Raising a lower bound with cutting planes, one fixed square at a time: one C–C σ bond and one lone pair of serine with its O1–C2–C3–N dihedral at 0°

Serine (C₃H₇NO₃, SMILES OCC(N)C(=O)O, with its heavy atoms numbered from the left), turned about its C2–C3 bond so that the dihedral O1–C2–C3–N is 0° (from 173°). Bond lengths in Å: C2–C3 1.55. We keep 4 electrons in 3 localized RHF/6-31G orbitals, and freeze the other 52. Filled in the mean field: 1 = σ(C2–C3), 2 = sp(N). Empty: 3 = σ*(C2–C3).

Let a_p and b_p remove an up and a down electron from orbital p, and E_pq = a_p†a_q + b_p†b_q. Then H = Σ h_pq E_pq + ½ Σ (pq|rs) (E_pq E_rs − δ_qr E_ps) is defined by these rounded integrals, with h_pq = h_qp and (pq|rs) = (qp|rs) = (rs|pq). Any others are set to zero. That can drop small repulsion integrals, apart from their mean field, which we add to h. With that and the rounding, this H is only a model of the active space. Energies are in millihartree.
h11 = −1946, h22 = −1686, h33 = −1040, h12 = 65, h13 = 82, h23 = 5
(11|11) = 682, (11|22) = 253, (11|33) = 617, (22|22) = 709, (22|33) = 263, (33|33) = 606
(12|12) = 3, (13|13) = 152, (23|23) = 11
(11|12) = 6, (11|13) = −3, (11|23) = 32, (22|12) = −9, (22|13) = −39, (22|23) = −56, (33|12) = 5, (33|13) = −2, (33|23) = 30
(12|13) = 15, (13|23) = 7

E₀ is the lowest energy of this finite-basis H for N↑ = 2 up and N↓ = 2 down electrons. Write u_p = a_p†a_p and d_p = b_p†b_p for the occupations. ⟨H⟩ is linear in the moments, the expectation values of normal-ordered products, which make up the reduced density matrices (RDMs). As H is real, we can take the state to be real, so that a product and its adjoint have the same moment. We also average every state over exchanging up and down, so that ⟨d1⟩ = ⟨u1⟩ and so on. Minimizing ⟨H⟩ over all values of the moments that meet a chosen set of necessary conditions is a semidefinite program, and gives a lower bound (the variational 2-RDM method, or bootstrap).

The N-representability conditions that we impose are:
- Sum rules: ⟨(N↑ − 2)X⟩ = ⟨(N↓ − 2)X⟩ = 0, where X is 1, a_p†a_q or b_p†b_q.
- Box bounds: a product of occupations has a moment between 0 and 1, and any other moment is within ±0.5.
- ⟨A†A⟩ ≥ 0 for each single operator A that is a product of one or two creators or annihilators.
- The square O†O has ⟨O†O⟩ ≥ 0 for every real combination O of the operators in a chosen basis, so that their moment matrix ⟨A†B⟩ is positive semidefinite. It has a block for each way of changing N↑ and N↓, up to exchanging them: a†a (with b†b and 1), a†b, aa, ba, a†a†, a†b†, a and a†. Complete blocks give the P (pair), Q (hole pair) and G (particle–hole) conditions. With only two holes, Q alone would already be exact.

This H is small enough to diagonalize, so we do that first. To make a trial state, we take the main kets of the exact lowest state, and optimize and round their amplitudes. This trial state, which we don't normalize, gives an upper bound. In its kets, pq creates the singlet pair a_p†b_q† + a_q†b_p†, and pp creates a_p†b_p†.
ψ = 500|11 22⟩ − 43|22 33⟩ + 4|12 33⟩ − 3|11 33⟩
Its energy is U ≈ −4880.265, and its correlation energy, counted from its first ket, is 13.3. The orbitals hold 1.99, 2.00 and 0.02 electrons, each rounded separately. By the gap we mean U minus the lower bound, and by a gain or loss a rise or fall of the lower bound. We also solve with complete blocks beforehand, and use that bound and E₀ to judge our progress and decide when to stop.

We start with the operators that come nearest to annihilating ψ, those whose ⟨A†A⟩ in ψ is under 0.7 times its average over all states with this number and spin:
Block a†a: a1†a2, a1†a3, a2†a1, a2†a3, u3, b1†b2, b1†b3, b2†b1, b2†b3, d3
Block a†b: all but a3†b1 and a3†b2
Block aa: a3a1, a3a2
Block ba: b3a1, b3a2, b1a3, b2a3, b3a3
Block a†b†: all but a3†b3†
Block a: a3
Block a†: a1†, a2†
The bound is then −5050.0.

Instead of enlarging the basis, we now add cutting planes: single conditions ⟨O†O⟩ ≥ 0, in which O has up to 4 terms with fixed coefficients. The most violated cut on a few operators is the lowest eigenvector of their moment matrix at the minimizer. We also try 1 − θ times that matrix plus θ times the trial state's, which favours an O that nearly annihilates ψ. The eigenvectors are scaled and rounded to integers.

If the square averages to −v at the minimizer and to s in ψ, then moving the minimizer a fraction v/(v + s) of the way to ψ satisfies the cut. So its gain has the ceiling gap × v/(v + s). At each step we search all the operators, in the basis or not, for small sets that give a violated cut, and shortlist up to ten by cheap estimates that use ψ. We make their cuts for θ = 0, 0.5, 0.8 and 0.95, and discard any that the minimizer satisfies. We try the rest by solving again, and keep the best. Those that we show or work through are picked afterwards: the winner, and a random sample that favours cuts from the same set. Choices are made before rounding, and ties or very near ties are broken arbitrarily. Gains, losses and computed bounds follow from the rounded gaps, so a very small gain or loss shows as zero. Moments, matrix entries, weights and other diagnostics are each rounded from unrounded values, so they can disagree in the last digits, or show as zero when small. Numbers are computed in floating point unless they are called proved. Proved bounds are rounded outwards, and the windows between them come from the printed numbers, as do percentages. By the minimizer we mean the optimal moments, taken near their analytic centre if they aren't unique.

The dual solution is a certificate: it writes ⟨H⟩ as the bound plus nonnegative terms, such as weighted squares. A term's slack is its value in ψ, so the slacks add up to the gap and show where the bound, or ψ, falls short. In a tight certificate, an operator's square can therefore have a large weight only if the operator nearly annihilates ψ. A certificate's split into squares isn't unique, so squares that we quote in different places can come from different splits.

Step 1. The gap is 169.7. We try 35 cuts, and show 8.
Terms with most slack, taking at most one from each block: 304(0.5 + ⟨a1†b1†b3a3⟩) has 126.
The minimizer has ⟨a1†b1†b3a3⟩ = −0.5 (−0.09 in ψ; coefficient 304 in ⟨H⟩, counting every term with this moment). For A = a1†a3 and B = b3†b1,
⟨A†A⟩ = ⟨u3⟩ − ⟨u1u3⟩ = 0
⟨A†B⟩ = ⟨a1†b1†b3a3⟩ = −0.5, ⟨B†B⟩ = ⟨u1⟩ − ⟨u1u3⟩ = 1
In ψ, these entries are 0.0074; −0.08535, 0.992.
θ | O | ⟨O†O⟩ | in ψ | ceiling | gain
0 | 2A + B | −1.0 | 0.68 | 101 | 76.0
0.5 | 3A + B | −2.0 | 0.55 | 133 | 101.3
0.8 | 5A + B | −4.0 | 0.32 | 157 | 121.6
0.95 | 9A + B | −8.0 | 0.06 | 168 | 135.1
0.8 | 5 b1†b3 + a3†a1 | −4.0 | 0.32 | 157 | 121.6
0.95 | 24 b3a3 + 3 b1a1 + b1a2 + b2a2 | −109 | 2.3 | 166 | 77.4
0.95 | 6 a1†b1† + 3 a2†b1† + 3 a2†b2† + a3†b3† | −11 | 0.2 | 167 | 45.3
0.95 | 7 a1†b1† + 4 a2†b2† + a3†b3† | −10 | 0.1 | 168 | 65.4
We keep the square of 9 a1†a3 + b3†b1. To see why a1†a3 and b3†b1 go together, note that a1†a3|22 33⟩ = b3†b1|11 22⟩. These kets have amplitudes −43 and 500 in ψ, so they cancel in a1†a3 + 0.086 b3†b1. Its square averages to 0.000064 in ψ, against 0.0074 for a1†a3 alone.

Step 2. The gap is 34.6. We try 28 cuts, and show 6.
Slack in each block or other part of the certificate, leaving out any that rounds to zero: box bounds 31.0, single operators 1.2, a†a 0.3, cuts 0.9, a†b 0.4, ba 0.3, a†b† 0.5.
Terms with most slack: 28(0.5 + ⟨a1†b2†b3a3⟩) has 14; 22(0.5 + ⟨a2†b2†b3a3⟩) has 11.
The minimizer has ⟨a2†b2†b3a3⟩ = −0.5 (−0.01 in ψ; coefficient 22 in ⟨H⟩) and ⟨a1†b2†b3a3⟩ = −0.5 (−0.01 in ψ; coefficient 28 in ⟨H⟩). For A = a1†b2†, B = a2†b2† and C = a3†b3†,
⟨A†A⟩ = 1 − ⟨u1⟩ − ⟨u2⟩ + ⟨u1d2⟩ = 0
⟨A†B⟩ = −⟨a1†a2⟩ + ⟨d2a1†a2⟩ = 0, ⟨B†B⟩ = 1 − 2⟨u2⟩ + ⟨u2d2⟩ = 0
⟨A†C⟩ = ⟨a1†b2†b3a3⟩ = −0.5, ⟨B†C⟩ = ⟨a2†b2†b3a3⟩ = −0.5, ⟨C†C⟩ = 1 − 2⟨u3⟩ + ⟨u3d3⟩ = 1
In ψ, these entries are 0.00; 0.00005, 0.00; −0.008, −0.006, 0.992.
θ | O | ⟨O†O⟩ | in ψ | ceiling | gain
0 | 3A + 3B + 2C | −8.0 | 3.8 | 23.5 | 14.6
0.5 | 2A + 2B + C | −3.0 | 0.94 | 26.3 | 16.5
0.8 | 4A + 4B + C | −7.0 | 0.88 | 31 | 19.2
0.95 | 13A + 12B + C | −24 | 0.7 | 34 | 22.0
0 | 3 a1†b3 + 3 a2†b3 − 2 a3†b2 | −8.0 | 3.9 | 23.3 | 14.6
0.95 | 8 a1†b2† + 8 a2†b1† + 8 a2†b2† + a3†b3† | −23 | 0.7 | 34 | 20.1
We keep the square of 13 a1†b2† + 12 a2†b2† + a3†b3†. Since a2†b2† puts an electron into the nearly full sp(N), it nearly annihilates ψ, and its square averages to about 0 there.

Step 3. The gap is 12.62. We try 32 cuts, and show 8.
Slack by part: box bounds 8.3, single operators 1.2, a†a 0.3, cuts 1.6, a†b 0.4, ba 0.2, a†b† 0.6.
Terms with most slack: 2.1(0.5 − ⟨d1a2†a3⟩) has 1.0; 2.1(0.5 + ⟨a1†b2†b3a3⟩) has 1.0.
The minimizer has ⟨a2†a3⟩ = 0.5 (0.00 in ψ; coefficient 20 in ⟨H⟩) and ⟨d2a1†a3⟩ = −0.5 (0.00 in ψ; coefficient −156 in ⟨H⟩). For A = a1†b2†, B = a2†b3†, C = a3†b2† and D = a3†b3†,
⟨A†A⟩ = 1 − ⟨u1⟩ − ⟨u2⟩ + ⟨u1d2⟩ = 0
⟨A†B⟩ = ⟨a1†b2†b3a2⟩ = 0, ⟨B†B⟩ = 1 − ⟨u2⟩ − ⟨u3⟩ + ⟨u2d3⟩ = 0
⟨A†C⟩ = −⟨a1†a3⟩ + ⟨d2a1†a3⟩ = 0, ⟨B†C⟩ = ⟨a2†b3†b2a3⟩ = 0, ⟨C†C⟩ = 1 − ⟨u2⟩ − ⟨u3⟩ + ⟨u2d3⟩ = 0
⟨A†D⟩ = ⟨a1†b2†b3a3⟩ = −0.5, ⟨B†D⟩ = −⟨a2†a3⟩ + ⟨d3a2†a3⟩ = −0.5, ⟨C†D⟩ = −⟨a2†a3⟩ + ⟨d3a2†a3⟩ = −0.5, ⟨D†D⟩ = 1 − 2⟨u3⟩ + ⟨u3d3⟩ = 1
In ψ, these entries are 0.0001; 0, 0; 0, 0, 0; −0.008, 0, 0, 0.9925.
θ | O | ⟨O†O⟩ | in ψ | ceiling | gain
0 | A + B + C + D | −2.0 | 1.0 | 8.4 | 4.00
0.5 | 2A + 2B + 2C + D | −5.0 | 1.0 | 10.5 | 5.00
0.8 | 3A + 3B + 3C + D | −8.0 | 0.95 | 11.3 | 5.33
0.95 | 10A + 8B + 8C + D | −25 | 0.8 | 12.2 | 5.48
0 | 2 b1†b3 − 2 b2†b3 + u2 + a3†a2 | −6.0 | 2.0 | 9.5 | 3.00
0 | 2 b3a2 + 2 b3a3 + b1a2 − b2a2 | −6.0 | 2.0 | 9.5 | 3.00
0.95 | 18 b3a3 + b1a2 | −17 | 3.1 | 10.7 | 1.96
0.5 | 4 a2†b1† + a3†b3† | −3.0 | 0.93 | 9.6 | 1.56
We keep the square of 10 a1†b2† + 8 a2†b3† + 8 a3†b2† + a3†b3†. Since a3†b2† puts an electron into the nearly full sp(N), it nearly annihilates ψ, and its square averages to about 0 there.

Step 4. The gap is 7.14. We try 31 cuts, and show 9.
Terms with most slack: the square of a1†a3 + 0.11 b3†b1 with weight 1368 has 0.9; the square of a1†b2† + 0.92 a2†b2† + 0.08 a3†b3† with weight 150 has 0.6; the square of a1†b1† + 0.36 a2†b2† − 0.14 a1†b2† − 0.14 a2†b1† + … with weight 77 has 0.6.
The minimizer has ⟨u2a1†a3⟩ = −0.5 (0.00 in ψ; coefficient −156 in ⟨H⟩) and ⟨d2a1†a3⟩ = −0.5 (0.00 in ψ; coefficient −156 in ⟨H⟩). For A = a1†a3, B = b1†b3 and C = u2,
⟨A†A⟩ = ⟨u3⟩ − ⟨u1u3⟩ = 0
⟨A†B⟩ = ⟨a1†b3†b1a3⟩ = 0, ⟨B†B⟩ = ⟨u3⟩ − ⟨u1u3⟩ = 0
⟨A†C⟩ = ⟨u2a1†a3⟩ = −0.5, ⟨B†C⟩ = ⟨d2a1†a3⟩ = −0.5, ⟨C†C⟩ = ⟨u2⟩ = 1
In ψ, these entries are 0.0074; 0, 0.007; 0, 0, 1.00.
θ | O | ⟨O†O⟩ | in ψ | ceiling | gain
0 | 3A + 3B + 2C | −8.0 | 4.1 | 4.7 | 1.33
0.5 | 2A + 2B + C | −3.0 | 1.1 | 5.2 | 1.50
0.8 | 4A + 4B + C | −7.0 | 1.2 | 6.1 | 1.75
0.95 | 12A + 12B + C | −23 | 3.1 | 6.3 | 1.91
0.5 | 2 a1†a3 − 2 a2†a3 + d1 − b3†b2 | −5.5 | 2.0 | 5.2 | 0.37
0.8 | 4 a1†a3 + 4 b1†b3 + d2 | −7.0 | 1.2 | 6.1 | 1.75
0 | 2 a1†b1 − a3†b1 | −1.0 | 1.0 | 3.6 | 1.00
0.95 | 15 a1†b3† + 15 a3†b1† − a3†b3† | −29 | 1.0 | 6.9 | 1.93
0 | 2 a3†b1† − a3†b3† | −1.0 | 1.0 | 3.6 | 1.00
We keep the square of 15 a1†b3† + 15 a3†b1† − a3†b3†.

Step 5. The gap is 5.21. We try 36 cuts, and show 6.
The minimizer has ⟨a2†b2†b3a3⟩ = −0.5 (−0.01 in ψ; coefficient 22 in ⟨H⟩). For A = a2†a3 and B = b3†b2,
⟨A†A⟩ = ⟨u3⟩ − ⟨u2u3⟩ = 0
⟨A†B⟩ = ⟨a2†b2†b3a3⟩ = −0.5, ⟨B†B⟩ = ⟨u2⟩ − ⟨u2u3⟩ = 1
In ψ, these entries are 0.0001; −0.006, 0.992.
θ | O | ⟨O†O⟩ | in ψ | ceiling | gain
0 | 2A + B | −1.0 | 1.0 | 2.61 | 0.19
0.5 | 4A + B | −3.0 | 0.95 | 4.0 | 0.29
0.8 | 7A + B | −6.0 | 0.91 | 4.5 | 0.33
0.95 | 24A + B | −23 | 0.8 | 5.0 | 0.37
0.8 | 9 a2†a3 − u1 − b3†b1 + b3†b2 | −20 | 3.0 | 4.5 | 0.33
0.95 | 19 b3a3 + b2a2 | −18 | 3.5 | 4.4 | 0.36
We keep the square of 24 a2†a3 + b3†b2.

Step 6. The gap is 4.84. We try 15 cuts, and show 7.
Terms with most slack: the square of a1†a3 + 0.11 b3†b1 with weight 1368 has 0.9; the square of a1†b2† + 0.92 a2†b2† + 0.08 a3†b3† with weight 150 has 0.6.
The minimizer has ⟨u3⟩ = 0 (0.008 in ψ). For A = a1†a3 and B = b3†b1,
⟨A†A⟩ = ⟨u3⟩ − ⟨u1u3⟩ = 0
⟨A†B⟩ = ⟨a1†b1†b3a3⟩ = −0.05556, ⟨B†B⟩ = ⟨u1⟩ − ⟨u1u3⟩ = 1
In ψ, these entries are 0.007404; −0.08535, 0.9925.
θ | O | ⟨O†O⟩ | in ψ | ceiling | gain
0 | 15A + B | −0.67 | 0.10 | 4.2 | 0.30
0.5 | 13A + B | −0.44 | 0.025 | 4.6 | 0.35
0.8 | 12A + B | −0.33 | 0.010 | 4.7 | 0.38
0 | 15 b1†b3 + a3†a1 | −0.67 | 0.10 | 4.2 | 0.30
0.95 | 12 a1†b3 − a3†b1 | −0.33 | 0.010 | 4.7 | 3.66
0.95 | 12 b3a3 + b1a1 | −0.33 | 0.024 | 4.5 | 2.76
0.8 | 12 a1†b1† + a3†b3† | −0.33 | 0.001 | 4.8 | 3.71
We keep the square of 12 a1†b1† + a3†b3†. Note that a1†b1†|22 33⟩ = a3†b3†|11 22⟩. These kets have amplitudes −43 and 500 in ψ, so they cancel in a1†b1† + 0.086 a3†b3†. Its square averages to 0 in ψ, against 0.0073 for a1†b1† alone.

Step 7. The gap is 1.126. We try 18 cuts, and show 8.
Terms with most slack: the square of a1†b2† + 0.92 a2†b2† + 0.08 a3†b3† with weight 150 has 0.60; the square of a1†b2† + 0.8 a2†b3† + 0.8 a3†b2† + 0.1 a3†b3† with weight 25 has 0.21.
The minimizer has ⟨a1†b1†b3a3⟩ = −0.097 (−0.085 in ψ; coefficient 304 in ⟨H⟩). For A = a1†b1† and B = a3†b3†,
⟨A†A⟩ = 1 − 2⟨u1⟩ + ⟨u1d1⟩ = 0.009218
⟨A†B⟩ = ⟨a1†b1†b3a3⟩ = −0.09659, ⟨B†B⟩ = 1 − 2⟨u3⟩ + ⟨u3d3⟩ = 0.9907
In ψ, these entries are 0.0073405; −0.085355, 0.9925.
θ | O | ⟨O†O⟩ | in ψ | ceiling | gain
0 | 10A + B | −0.019 | 0.019 | 0.56 | 0.052
0.5 | 11A + B | −0.019 | 0.0029 | 0.98 | 0.093
0.8 | 34A + 3B | −0.13 | 0.006 | 1.08 | 0.105
0.95 | 23A + 2B | −0.047 | 0.0005 | 1.11 | 0.111
0.5 | 11 a1†a3 + b3†b1 | −0.017 | 0.011 | 0.68 | 0.085
0.95 | 23 b1†b3 + 2 a3†a1 | −0.039 | 0.034 | 0.60 | 0.086
0.8 | 23 a1†b3 − 2 a3†b1 | −0.039 | 0.034 | 0.60 | 0.086
0.5 | 9 a1†b1† + 7 a2†b2† + 7 a2†b3† + a3†b3† | −0.58 | 0.034 | 1.06 | 0.020
We keep the square of 23 a1†b1† + 2 a3†b3†.

Step 8. The gap is 1.015. We try 24 cuts, and show 8.
The minimizer has ⟨a1†a3⟩ = −0.017 (0.000 in ψ; coefficient 328 in ⟨H⟩). For A = a3†b3, B = a1†b3 and C = a3†b1,
⟨A†A⟩ = ⟨u3⟩ − ⟨u3d3⟩ = 0
⟨A†B⟩ = −⟨d3a1†a3⟩ = 0, ⟨B†B⟩ = ⟨u3⟩ − ⟨u1d3⟩ = 0.0072
⟨A†C⟩ = ⟨a1†a3⟩ − ⟨d3a1†a3⟩ = −0.0165, ⟨B†C⟩ = −⟨a1†b1†b3a3⟩ = 0.0845, ⟨C†C⟩ = ⟨u1⟩ − ⟨u1d3⟩ = 0.99
In ψ, these entries are 0; 0, 0.007404; 0, 0.08535, 0.9925.
θ | O | ⟨O†O⟩ | in ψ | ceiling | gain
0 | 10A − 9B + C | −0.28 | 0.056 | 0.85 | 0.054
0.5 | 11A − 10B + C | −0.34 | 0.026 | 0.94 | 0.060
0.8 | 12A − 11B + C | −0.39 | 0.011 | 0.99 | 0.063
0.95 | 17A − 11B + C | −0.56 | 0.011 | 1.00 | 0.064
0.8 | 10 a1†b3 − 9 a2†b1 + 7 a2†b3 − a3†b1 | −0.57 | 0.025 | 0.97 | 0.243
0.8 | 11 b3a3 + 9 b3a1 + 9 b1a3 + b1a1 | −0.59 | 0.039 | 0.95 | 0.063
0.95 | 16 b3a1 + 11 b3a3 + b1a1 | −0.52 | 0.048 | 0.93 | 0.063
0.95 | 16 b1a3 + 11 b3a3 + b1a1 | −0.52 | 0.048 | 0.93 | 0.063
We keep the square of 10 a1†b3 − 9 a2†b1 + 7 a2†b3 − a3†b1. Note that a1†b3|22 33⟩ = −a3†b1|11 22⟩. These kets have amplitudes −43 and 500 in ψ, so they cancel in a1†b3 − 0.086 a3†b1. Its square averages to 0.000064 in ψ, against 0.0074 for a1†b3 alone.

Step 9. The gap is 0.772. We try 32 cuts, and show 7.
Terms with most slack: the square of a1†b2† + 0.92 a2†b2† + 0.08 a3†b3† with weight 142 has 0.56.
The minimizer has ⟨a1†a3⟩ = −0.017 (0.000 in ψ; coefficient 328 in ⟨H⟩). For A = a1†b3†, B = a1†b1† and C = a3†b3†,
⟨A†A⟩ = 1 − ⟨u1⟩ − ⟨u3⟩ + ⟨u1d3⟩ = 0
⟨A†B⟩ = −⟨a1†a3⟩ + ⟨d1a1†a3⟩ = 0, ⟨B†B⟩ = 1 − 2⟨u1⟩ + ⟨u1d1⟩ = 0.0072
⟨A†C⟩ = −⟨a1†a3⟩ + ⟨d3a1†a3⟩ = 0.0165, ⟨B†C⟩ = ⟨a1†b1†b3a3⟩ = −0.0845, ⟨C†C⟩ = 1 − 2⟨u3⟩ + ⟨u3d3⟩ = 0.99
In ψ, these entries are 0; 0, 0.00734; 0, −0.085355, 0.9925.
θ | O | ⟨O†O⟩ | in ψ | ceiling | gain
0 | 10A − 9B − C | −0.28 | 0.051 | 0.65 | 0.055
0.5 | 10B − 10A + C | −0.31 | 0.019 | 0.73 | 0.061
0.8 | 11B − 11A + C | −0.36 | 0.003 | 0.77 | 0.064
0.95 | 23B − 23A + 2C | −1.5 | <0.01 | 0.77 | 0.065
0.5 | 10 a1†b3 + 8 a1†b1 − 8 a3†b3 − a3†b1 | −0.51 | 0.030 | 0.73 | 0.062
0.5 | 11 a3†b3 − 10 a1†b3 + a3†b1 | −0.34 | 0.026 | 0.72 | 0.061
0.5 | 9 a1†b1† + 8 a2†b2† − 6 a1†b3† + a3†b3† | −0.47 | 0.031 | 0.72 | 0.056
We keep the square of 23 a1†b1† − 23 a1†b3† + 2 a3†b3†.

Step 10. The gap is 0.707. We try 15 cuts, and show 6.
Slack by part: a†a 0.01, cuts 0.61, a†b 0.04, a†b† 0.05.
The minimizer has ⟨a1†b2†b3a3⟩ = −0.019 (−0.008 in ψ; coefficient 28 in ⟨H⟩) and ⟨a2†b2†b3a3⟩ = −0.021 (−0.006 in ψ; coefficient 22 in ⟨H⟩). For A = b2†b3, B = b1†b3, C = a3†a1 and D = a3†a2,
⟨A†A⟩ = ⟨u3⟩ − ⟨u2u3⟩ = 0
⟨A†B⟩ = −⟨u3a1†a2⟩ = 0.0004, ⟨B†B⟩ = ⟨u3⟩ − ⟨u1u3⟩ = 0.0072
⟨A†C⟩ = ⟨a1†b2†b3a3⟩ = −0.019, ⟨B†C⟩ = ⟨a1†b1†b3a3⟩ = −0.0845, ⟨C†C⟩ = ⟨u1⟩ − ⟨u1u3⟩ = 0.99
⟨A†D⟩ = ⟨a2†b2†b3a3⟩ = −0.021, ⟨B†D⟩ = ⟨a1†b2†b3a3⟩ = −0.019, ⟨C†D⟩ = ⟨a1†a2⟩ − ⟨u3a1†a2⟩ = 0, ⟨D†D⟩ = ⟨u2⟩ − ⟨u2u3⟩ = 0.99
In ψ, these entries are 0.0001; 0.00073, 0.007404; −0.00794, −0.08535, 0.9925; −0.006, −0.0079, 0, 0.992.
θ | O | ⟨O†O⟩ | in ψ | ceiling | gain
0 | 21A + 18B + 2C + D | −1.7 | 0.61 | 0.52 | 0.287
0.5 | 31A + 28B + 3C + D | −3.9 | 0.46 | 0.63 | 0.328
0.8 | 40A + 37B + 4C + D | −6.3 | 0.46 | 0.66 | 0.327
0 | 21 a2†b3 + 18 a1†b3 − 2 a3†b1 − a3†b2 | −1.7 | 0.61 | 0.52 | 0.287
0.5 | 40 b3a3 + 3 b1a1 + b2a1 + b2a2 | −1.0 | 1.3 | 0.31 | 0.168
0.5 | 9 a1†b1† + 8 a2†b2† + 6 a2†b1† + a3†b3† | −0.46 | 0.017 | 0.68 | 0.174
We keep the square of 31 b2†b3 + 28 b1†b3 + 3 a3†a1 + a3†a2. Note that b1†b3|22 33⟩ = a3†a1|11 22⟩. These kets have amplitudes −43 and 500 in ψ, so they cancel in b1†b3 + 0.086 a3†a1. Its square averages to 0.000064 in ψ, against 0.0074 for b1†b3 alone.

Step 11. The gap is 0.379. We try 12 cuts, and show 6.
Slack by part: a†a 0.009, cuts 0.320, a†b 0.023, a†b† 0.027.
The minimizer has ⟨a2†b2†b3a3⟩ = −0.021 (−0.006 in ψ; coefficient 22 in ⟨H⟩). For A = a2†b2†, B = a1†b1† and C = a3†b3†,
⟨A†A⟩ = 1 − 2⟨u2⟩ + ⟨u2d2⟩ = 0
⟨A†B⟩ = ⟨a1†b1†b2a2⟩ = 0.0001, ⟨B†B⟩ = 1 − 2⟨u1⟩ + ⟨u1d1⟩ = 0.0072
⟨A†C⟩ = ⟨a2†b2†b3a3⟩ = −0.021, ⟨B†C⟩ = ⟨a1†b1†b3a3⟩ = −0.085, ⟨C†C⟩ = 1 − 2⟨u3⟩ + ⟨u3d3⟩ = 0.99
In ψ, these entries are 0.00004; 0.00051, 0.00734; −0.00595, −0.08535, 0.992.
θ | O | ⟨O†O⟩ | in ψ | ceiling | gain
0 | 9A + 8B + C | −0.27 | 0.066 | 0.30 | 0.234
0.5 | 10A + 9B + C | −0.36 | 0.027 | 0.35 | 0.277
0.8 | 11A + 10B + C | −0.43 | 0.005 | 0.37 | 0.299
0.95 | 12A + 11B + C | −0.49 | <0.001 | 0.38 | 0.307
0.5 | 40 b2†b3 + a3†a2 | −0.63 | 0.67 | 0.184 | 0.129
0.5 | 40 a2†b3 − a3†b2 | −0.63 | 0.67 | 0.184 | 0.130
We keep the square of 12 a2†b2† + 11 a1†b1† + a3†b3†.

Step 12, showing only what we keep:
step | gap | θ | O | ⟨O†O⟩ | in ψ | ceiling | gain
12 | 0.072 | 0.5 | 23 a1†b2† + 21 a1†b1† + 2 a3†b3† | −0.23 | <0.001 | 0.072 | 0.050

With 12 cuts, the bound is −4880.287 and the gap is 0.022. We stop here, because the gap meets our target of 0.062. We did try 11 more cuts, which would have gained up to 0.010, but we leave them out. These are the cuts' weights in the final certificate, and what each is now worth:
step | gain when added | weight now | loss if removed now
1 | 135.1 | 0 | 0.000
2 | 22.0 | 0 | 0.000
3 | 5.48 | 0 | 0.000
4 | 1.93 | 0 | 0.000
5 | 0.37 | 0 | 0.000
6 | 3.71 | 2.5 | 0.110
7 | 0.111 | 2.1 | 0.106
8 | 0.243 | 0.44 | 0.200
9 | 0.065 | 0.043 | 0.065
10 | 0.328 | 0 | 0.000
11 | 0.307 | 0.92 | 0.357
12 | 0.050 | 0.24 | 0.050
Putting the cuts' terms into the basis instead (6 more operators), so that the solver can choose the coefficients, leaves a gap of 0.009.

Completing every block, which gives all of P, Q and G, would leave a gap of 0.009. Adding the T1 and T2 conditions as well, ⟨O†O + OO†⟩ ≥ 0 for every cubic O, would leave 0.009.

For a proof in whole numbers, we take the conditions that we chose, and leave out operators or split blocks wherever that loses little. We then search for whole numbers near their sum-of-squares certificate for 1000⟨H⟩, by lattice reduction and simulated annealing, having found nothing good enough for 40⟨H⟩, 100⟨H⟩ or 400⟨H⟩. Each Gram matrix Z below is given by its lower triangle. It is positive semidefinite, since in Gaussian elimination every pivot is positive, and so Σ Z_AB ⟨A†B⟩ ≥ 0.

a1†b1: 1666822
a2†b1: −111313 812415
a2†b2: −3000 720146 695447
a2†b3: −30000 105063 177936 224887
a3†b3: −152000 −1011 −11000 5936 29085
a1†b2: 148358 −19239 −8687 0 −12989 13577
a1†b3: −17656 9960 0 −18560 1113 −2060 2213
Pivots: 1666822, 804981, 51549, 68645, 14368, 32, 31

a2†b2†: 1132380
a2†b1†: 670939 466741
a1†b1†: −137283 −87946 17279
Pivots: 1132380, 69207, 5.2

Single squares, with |O|² = O†O: 444|10 a1†b3 − 9 a2†b1 + 7 a2†b3 − a3†b1|² + 2312|12 a1†b1† + a3†b3†|² + 2126|23 a1†b1† + 2 a3†b3†|² + 43|23 a1†b1† − 23 a1†b3† + 2 a3†b3†|² + 917|12 a2†b2† + 11 a1†b1† + a3†b3†|² + 237|23 a1†b2† + 21 a1†b1† + 2 a3†b3†|² + 10309|a3†b2†|²
Sum rules: (N↑ − 2)(−632258 + 462882 u1 − 8000 a1†a2 − 156044 a1†a3 + 37118 u2 + 68008 a2†a3 + 466857 u3 + 635740 d1 + 45040 b1†b2 − 1818 b1†b3 + 140102 d2 + 131872 b2†b3 + 622232 d3)
Subtract the averages of all these from 1000⟨H⟩. For example, these coefficients of 1000⟨H⟩ split as follows:
⟨a1†a2⟩: 260000 = 1737008 (a†b) − 228942 (single squares) − 1165986 (a†b†) − 82080 (sum rules)
⟨d2a1†a2⟩: −36000 = −1422918 (a†b) + 1341878 (a†b†) + 45040 (sum rules)
⟨a1†b1†b3a3⟩: 304000 = 303998 (single squares) + 2 (remainder)
⟨a1†b2†b3a3⟩: 28000 = 28020 (single squares) − 20 (remainder)
⟨a2†b2†b3a3⟩: 22000 = 22008 (single squares) − 8 (remainder)
The remainder is −4880049 − 165⟨u2⟩ + 261⟨u1u3⟩ + 338⟨u1d3⟩ + 25⟨u2u3⟩ − 83⟨u2d2⟩ − 8⟨u1a2†a3⟩ + 44⟨u2a1†a3⟩ + 2⟨a1†b1†b3a3⟩ − 20⟨a1†b2†b3a3⟩ − 8⟨a2†b2†b3a3⟩, which by the box bounds is at least −4880338.
So E₀ ≥ −4880338/1000. The computed bound was −4880.287, so this shorter proof gives up 0.051.

With the trial state, we have proved −4880.338 ≤ E₀ ≤ −4880.265, a window of 0.073, or 0.55% of ψ's correlation energy. Our earlier diagonalization gave E₀ ≈ −4880.274, so the lower bound is off by 0.064 and the upper by 0.009.